Barta and Temple with polynomials for a linear-plus-quadratic potential in a disc

(a) A particle in the unit disc, with ψ = 0 on the boundary, has H = −∇² + V with V = 4r + 30r² (ħ²/2m = 1). E₀ is its lowest energy with angular momentum ℓ = 1. Enclose E₀.
(b) As in (a), with V = 8r + 30r².
(c) As in (a), with V = 30r + 30r².

Bounds are rounded outwards (lower ones down, upper ones up), the second level without V is rounded down, and energy variances are rounded up. Gaps and percentages come from the rounded numbers as printed.

(a) Writing ψ = re^(iθ)f(r) makes f a radial function in 4 dimensions, with ∇²f = f″ + 3f′/r and weight r³.

If f > 0 inside, Barta's inequality gives E₀ ≥ inf U, where U = Hf/f.

For f = (1 − r)(1 − 3r/5) = 1 − 8r/5 + 3r²/5, Hf = 24/(5r) − 24/5 + 4r + 118r²/5 − 228r³/5 + 18r⁴, and
  r(5 − 3r)(U − 22) = 24 − 110r + 86r² + 138r³ − 90r⁴ = (r − 1/3)²[(1 − r)(12 + 90r) + 47/2] + (225/2)(r − 19/45)² ≥ 0
so E₀ ≥ 22.

Without V the second level of this sector is j² > 49, with j the second zero of the Bessel function of order 1. As
  V = 4r + 30r² ≥ 0
H's second level is E₁ ≥ 49 = ρ. If E₁ ≥ ρ, then (H − E₀)(H − ρ) ≥ 0, so a state of mean energy η < ρ and variance σ² gives Temple's bounds η − σ²/(ρ − η) ≤ E₀ ≤ η.

For f = 1 − r − r²/2 + r³/2, (H − 26)f = 3/r − 22 + 45r/2 + 39r² − 45r³ − 13r⁴ + 15r⁵. Averaging over the normalized measure, ⟨rⁿ⟩ = 4/(n + 4). Then
  ‖f‖² = ⟨1 − 2r + 2r³ − 3r⁴/4 − r⁵/2 + r⁶/4⟩ = 1 − 8/5 + 8/7 − 3/8 − 2/9 + 1/10 = 23/504
  (f, (H − 26)f) = ⟨3/r − 25 + 43r + 29r² − 425r³/4 + 95r⁴/4 + 70r⁵ − 31r⁶ − 14r⁷ + 15r⁸/2⟩ = 4 − 25 + 172/5 + 58/3 − 425/7 + 95/8 + 280/9 − 62/5 − 56/11 + 5/2 = 79/5544
  ‖(H − 26)f‖² = ⟨9/r² − 132/r + 619 − 756r − 5919r²/4 + 3657r³ + 158r⁴ − 4755r⁵ + 1686r⁶ + 2340r⁷ − 1181r⁸ − 390r⁹ + 225r¹⁰⟩ = 18 − 176 + 619 − 3024/5 − 1973/2 + 14628/7 + 79 − 6340/3 + 3372/5 + 9360/11 − 1181/3 − 120 + 450/7 = 111/110
so η = 26 + (79/5544)/(23/504) = 6657/253 and σ² = (111/110)/(23/504) − (79/253)² < 22.1. Thus E₀ ≥ 6657/253 − 22.1/(49 − 6657/253) > 25.33.

So 25.33 ≤ E₀ ≤ 26.32, a gap of 6.3% of the kinetic energy (15.7). Numerically (uncertified) E₀ ≈ 25.849. On the same scale the lower bounds 22.00 and 25.33 miss it by 25% and 3.3%, and the upper by 3.0%.

(b) For f = (1 − r)(1 − 3r/5) = 1 − 8r/5 + 3r²/5, Hf = 24/(5r) − 24/5 + 8r + 86r²/5 − 216r³/5 + 18r⁴, and
  r(5 − 3r)(U − 71/3) = 24 − 355r/3 + 111r² + 126r³ − 90r⁴ = (r − 1/3)²[(1 − r)(24 + 90r) + 47/16] + (2209/16)(r − 55/141)² ≥ 0
so E₀ ≥ 71/3 > 23.66.

As
  V = 8r + 30r² ≥ 0
H's second level is E₁ ≥ 49 = ρ.

For f = 1 − r − r²/2 + r³/2, (H − 28)f = 3/r − 24 + 57r/2 + 36r² − 48r³ − 11r⁴ + 15r⁵. Averaging over the normalized measure, ⟨rⁿ⟩ = 4/(n + 4). Then
  ‖f‖² = ⟨1 − 2r + 2r³ − 3r⁴/4 − r⁵/2 + r⁶/4⟩ = 1 − 8/5 + 8/7 − 3/8 − 2/9 + 1/10 = 23/504
  (f, (H − 28)f) = ⟨3/r − 27 + 51r + 21r² − 441r³/4 + 133r⁴/4 + 68r⁵ − 67r⁶/2 − 13r⁷ + 15r⁸/2⟩ = 4 − 27 + 204/5 + 14 − 63 + 133/8 + 272/9 − 67/5 − 52/11 + 5/2 = 79/3960
  ‖(H − 28)f‖² = ⟨9/r² − 144/r + 747 − 1152r − 4815r²/4 + 4290r³ − 822r⁴ − 4803r⁵ + 2367r⁶ + 2136r⁷ − 1319r⁸ − 330r⁹ + 225r¹⁰⟩ = 18 − 192 + 747 − 4608/5 − 1605/2 + 17160/7 − 411 − 6404/3 + 4734/5 + 8544/11 − 1319/3 − 1320/13 + 450/7 = 38131/30030
so η = 28 + (79/3960)/(23/504) = 35973/1265 and σ² = (38131/30030)/(23/504) − (553/1265)² < 27.7. Thus E₀ ≥ 35973/1265 − 27.7/(49 − 35973/1265) > 27.09.

So 27.09 ≤ E₀ ≤ 28.44, a gap of 8.5% of the kinetic energy (15.9). Numerically (uncertified) E₀ ≈ 27.821. On the same scale the lower bounds 23.66 and 27.09 miss it by 26% and 4.6%, and the upper by 3.9%.

(c) For f = (1 − r)(1 − 3r/5) = 1 − 8r/5 + 3r²/5, Hf = 24/(5r) − 24/5 + 30r − 18r² − 30r³ + 18r⁴, and
  r(5 − 3r)(U − 31) = 24 − 155r + 243r² + 60r³ − 90r⁴ = (r − 1/3)²[(1 − r)(90 + 90r) + 927/16] + (1681/16)(r − 11/41)² ≥ 0
so E₀ ≥ 31.

For f = (1 − r)(1 − 7r/4 + 7r²/8) = 1 − 11r/4 + 21r²/8 − 7r³/8, Hf = 33/(4r) − 21 + 345r/8 − 105r²/2 − 15r³/4 + 105r⁴/2 − 105r⁵/4, and
  r(1 − r)(8 − 14r + 7r²)(U − 275/8) = 66 − 443r + 4405r²/4 − 9135r³/8 + 1685r⁴/8 + 420r⁵ − 210r⁶ = (r − 1/2)²[(r − 3/4)²[(1 − r)(315 + 210r) + 475/4] + (10563/704 − 185r/16)] + (961/352)(r − 21/31)² ≥ 0
so E₀ ≥ 275/8 > 34.3.

As
  V = 30r + 30r² ≥ 0
H's second level is E₁ ≥ 49 = ρ.

For f = 1 − 4r/3 + r³/3, (H − 39)f = 4/r − 39 + 77r − 10r² − 53r³ + 10r⁴ + 10r⁵. Averaging over the normalized measure, ⟨rⁿ⟩ = 4/(n + 4). Then
  ‖f‖² = ⟨1 − 8r/3 + 16r²/9 + 2r³/3 − 8r⁴/9 + r⁶/9⟩ = 1 − 32/15 + 32/27 + 8/21 − 4/9 + 2/45 = 31/945
  (f, (H − 39)f) = ⟨4/r − 133/3 + 129r − 334r²/3 − 158r³/3 + 319r⁴/3 − 20r⁵/3 − 31r⁶ + 10r⁷/3 + 10r⁸/3⟩ = 16/3 − 133/3 + 516/5 − 668/9 − 632/21 + 319/6 − 80/27 − 62/5 + 40/33 + 10/9 = 197/20790
  ‖(H − 39)f‖² = ⟨16/r² − 312/r + 2137 − 6086r + 6285r² + 2674r³ − 8762r⁴ + 1820r⁵ + 4149r⁶ − 1260r⁷ − 960r⁸ + 200r⁹ + 100r¹⁰⟩ = 32 − 416 + 2137 − 24344/5 + 4190 + 1528 − 4381 + 7280/9 + 8298/5 − 5040/11 − 320 + 800/13 + 200/7 = 72836/45045
so η = 39 + (197/20790)/(31/945) = 26795/682 and σ² = (72836/45045)/(31/945) − (197/682)² < 49.3. Thus E₀ ≥ 26795/682 − 49.3/(49 − 26795/682) > 34.2.

So 34.3 ≤ E₀ ≤ 39.3, a gap of 29% of the kinetic energy (17.4). Numerically (uncertified) E₀ ≈ 38.24. On the same scale the lower bounds 31.0, 34.3 and 34.2 miss it by 42%, 23% and 23%, and the upper by 6.1%.